Anticommuting sets for the Ising model in a tilted field on an infinite chain of corner-sharing squares

Each site has a spin ½ with Pauli matrices X, Y, Z, and a string is a product of these. H is the sum of h over all shifts of the site numbers by multiples of 3. Enclose the ground-state energy per cell, e₀, for
  (a) h = −Z₁Z₂ − Z₁Z₃ − Z₂Z₄ − Z₃Z₄ − X₁ − X₂ − X₃ − Z₁ − Z₂ − Z₃
  (b) h = 3Z₁Z₂ + 3Z₁Z₃ + 3Z₂Z₄ + 3Z₃Z₄ − 2X₁ − 2X₂ − 2X₃ − Z₁ − Z₂ − Z₃
  (c) h = 3Z₁Z₂ + 3Z₁Z₃ + Z₂Z₄ + Z₃Z₄ − 5X₁ − X₂ − X₃ − Z₁ − Z₂ − Z₃

Bounds are rounded outwards (lower ones down, upper ones up). Percentages come from the rounded numbers as printed.

(a) Giving each term its own lowest eigenvalue, e₀ ≥ −10. After averaging the state over shifts, a string and its shifts have the same mean. These terms anticommute:
  Z₁Z₂ with X₁, X₂
  Z₁Z₃ with X₁, X₃
  Z₂Z₄ with X₂, X₄
  Z₃Z₄ with X₃, X₄
  X₁ with Z₁
  X₂ with Z₂
  X₃ with Z₃
A sum Σ aP of mutually anticommuting strings squares to Σ a², so it is at least −√(Σ a²). Splitting the terms into such groups,
  −X₁ − Z₁ ≥ −√(1 + 1) = −√2
  −X₂ − Z₂ ≥ −√(1 + 1) = −√2
  −X₃ − Z₃ ≥ −√(1 + 1) = −√2
  −Z₁Z₂ − Z₁Z₃ − Z₂Z₄ − Z₃Z₄ ≥ −4 (term by term)
and e₀ ≥ −4 − 3√2 ≥ −8.2427.

Putting a = ⟨P⟩ gives Σ⟨P⟩² ≤ 1 on any such set. These inequalities can be added with weights, even where the sets overlap. The weighted sets
  3 × {X₁, Z₁}
  3 × {X₂, Z₂}
  2 × {Z₁Z₂, X₁}
  1 × {Z₁Z₂, X₂}
  3 × {X₃, Z₃}
  2 × {Z₁Z₃, X₁}
  1 × {Z₁Z₃, X₃}
  3 × {Z₂Z₄, X₂}
  3 × {Z₃Z₄, X₃}
add up to 3⟨Z₁Z₂⟩² + 3⟨Z₁Z₃⟩² + 3⟨Z₂Z₄⟩² + 3⟨Z₃Z₄⟩² + 7⟨X₁⟩² + 7⟨X₂⟩² + 7⟨X₃⟩² + 3⟨Z₁⟩² + 3⟨Z₂⟩² + 3⟨Z₃⟩² ≤ 21. By Cauchy–Schwarz, with each squared coupling divided by its coefficient in that sum,
  ⟨h⟩² ≤ 21·(1/3 + 1/3 + 1/3 + 1/3 + 1/7 + 1/7 + 1/7 + 1/3 + 1/3 + 1/3) = 58,
so e₀ ≥ −√58 ≥ −7.6158.

For an upper bound, take these blocks side by side (unnormalized, with Z = 1 on ↑), repeated every three sites:
  7|↑⟩ + |↓⟩ on site 1, with ⟨X₁⟩ = 7/25, ⟨Z₁⟩ = 24/25
  6|↑⟩ + |↓⟩ on site 2, with ⟨X₂⟩ = 12/37, ⟨Z₂⟩ = 35/37
  6|↑⟩ + |↓⟩ on site 3, with ⟨X₃⟩ = 12/37, ⟨Z₃⟩ = 35/37
A term's mean is the product of its parts' means in the blocks. This gives ⟨h⟩ = −(24/25)·(35/37) − (24/25)·(35/37) − (35/37)·(24/25) − (35/37)·(24/25) − 7/25 − 12/37 − 12/37 − 24/25 − 35/37 − 35/37 = −6857/925 ≤ −7.4129.

Hence −7.6158 ≤ e₀ ≤ −7.4129, a gap of 2.7% of the trial energy's depth below the spectrum's mean (at 0). A ring of 12 sites gives −7.429 (uncertified).

(b) Term by term, e₀ ≥ −21. Grouping the terms,
  −2X₁ + 3Z₁Z₂ ≥ −√(4 + 9) = −√13
  −2X₂ + 3Z₂Z₄ ≥ −√(4 + 9) = −√13
  −2X₃ + 3Z₁Z₃ ≥ −√(4 + 9) = −√13
  −Z₁ − Z₂ − Z₃ + 3Z₃Z₄ ≥ −6 (term by term)
and e₀ ≥ −6 − 3√13 ≥ −16.8167.

The weighted sets
  1 × {X₁, Z₁}
  1 × {X₂, Z₂}
  2 × {Z₁Z₂, X₁}
  1 × {Z₁Z₂, X₂}
  1 × {X₃, Z₃}
  2 × {Z₁Z₃, X₁}
  1 × {Z₁Z₃, X₃}
  3 × {Z₂Z₄, X₂}
  3 × {Z₃Z₄, X₃}
add up to 3⟨Z₁Z₂⟩² + 3⟨Z₁Z₃⟩² + 3⟨Z₂Z₄⟩² + 3⟨Z₃Z₄⟩² + 5⟨X₁⟩² + 5⟨X₂⟩² + 5⟨X₃⟩² + ⟨Z₁⟩² + ⟨Z₂⟩² + ⟨Z₃⟩² ≤ 15. By Cauchy–Schwarz,
  ⟨h⟩² ≤ 15·(9/3 + 9/3 + 9/3 + 9/3 + 4/5 + 4/5 + 4/5 + 1 + 1 + 1) = 261,
so e₀ ≥ −3√29 ≥ −16.1555.

For an upper bound, take these blocks side by side, repeated every three sites:
  6|↑⟩ + |↓⟩ on site 2, with ⟨X₂⟩ = 12/37, ⟨Z₂⟩ = 35/37
  |↑↑⟩ + 7|↑↓⟩ + |↓↓⟩ on sites 3 and 4, with ⟨X₃⟩ = ⟨X₄⟩ = 14/51, ⟨Z₃⟩ = 49/51, ⟨Z₄⟩ = −49/51, ⟨Z₃Z₄⟩ = −47/51
This gives ⟨h⟩ = 3·(−49/51)·(35/37) + 3·(−49/51)·(49/51) + 3·(35/37)·(−49/51) + 3·(−47/51) − 2·(14/51) − 2·(12/37) − 2·(14/51) + 49/51 − 35/37 − 49/51 ≤ −13.6797.

Hence −16.1555 ≤ e₀ ≤ −13.6797, a gap of 18% of the trial energy's depth below the spectrum's mean (at 0). A ring of 12 sites gives −13.753.

(c) Term by term, e₀ ≥ −18. Grouping the terms,
  −5X₁ + 3Z₁Z₂ ≥ −√(25 + 9) = −√34
  −X₂ − Z₂ ≥ −√(1 + 1) = −√2
  −X₃ + 3Z₁Z₃ ≥ −√(1 + 9) = −√10
  −Z₁ − Z₃ + Z₂Z₄ + Z₃Z₄ ≥ −4 (term by term)
and e₀ ≥ −4 − √2 − √10 − √34 ≥ −14.4075.

The weighted sets
  2 × {X₁, Z₁}
  2 × {X₂, Z₂}
  6 × {Z₁Z₂, X₁}
  2 × {X₃, Z₃}
  6 × {Z₁Z₃, X₁}
  1 × {Z₂Z₄, X₂}
  1 × {Z₂Z₄, X₄}
  1 × {Z₃Z₄, X₃}
  1 × {Z₃Z₄, X₄}
add up to 6⟨Z₁Z₂⟩² + 6⟨Z₁Z₃⟩² + 2⟨Z₂Z₄⟩² + 2⟨Z₃Z₄⟩² + 16⟨X₁⟩² + 3⟨X₂⟩² + 3⟨X₃⟩² + 2⟨Z₁⟩² + 2⟨Z₂⟩² + 2⟨Z₃⟩² ≤ 22. By Cauchy–Schwarz,
  ⟨h⟩² ≤ 22·(9/6 + 9/6 + 1/2 + 1/2 + 25/16 + 1/3 + 1/3 + 1/2 + 1/2 + 1/2) = 4081/24,
so e₀ ≥ −13.0401.

For an upper bound, take these blocks side by side, repeated every three sites:
  |↑⟩ + 3|↓⟩ on site 1, with ⟨X₁⟩ = 3/5, ⟨Z₁⟩ = −4/5
  7|↑⟩ + |↓⟩ on site 2, with ⟨X₂⟩ = 7/25, ⟨Z₂⟩ = 24/25
  7|↑⟩ + |↓⟩ on site 3, with ⟨X₃⟩ = 7/25, ⟨Z₃⟩ = 24/25
This gives ⟨h⟩ = 3·(−4/5)·(24/25) + 3·(−4/5)·(24/25) + (24/25)·(−4/5) + (24/25)·(−4/5) − 5·(3/5) − 7/25 − 7/25 + 4/5 − 24/25 − 24/25 = −10.824.

Hence −13.0401 ≤ e₀ ≤ −10.824, a gap of 20% of the trial energy's depth below the spectrum's mean (at 0). A ring of 12 sites gives −10.862.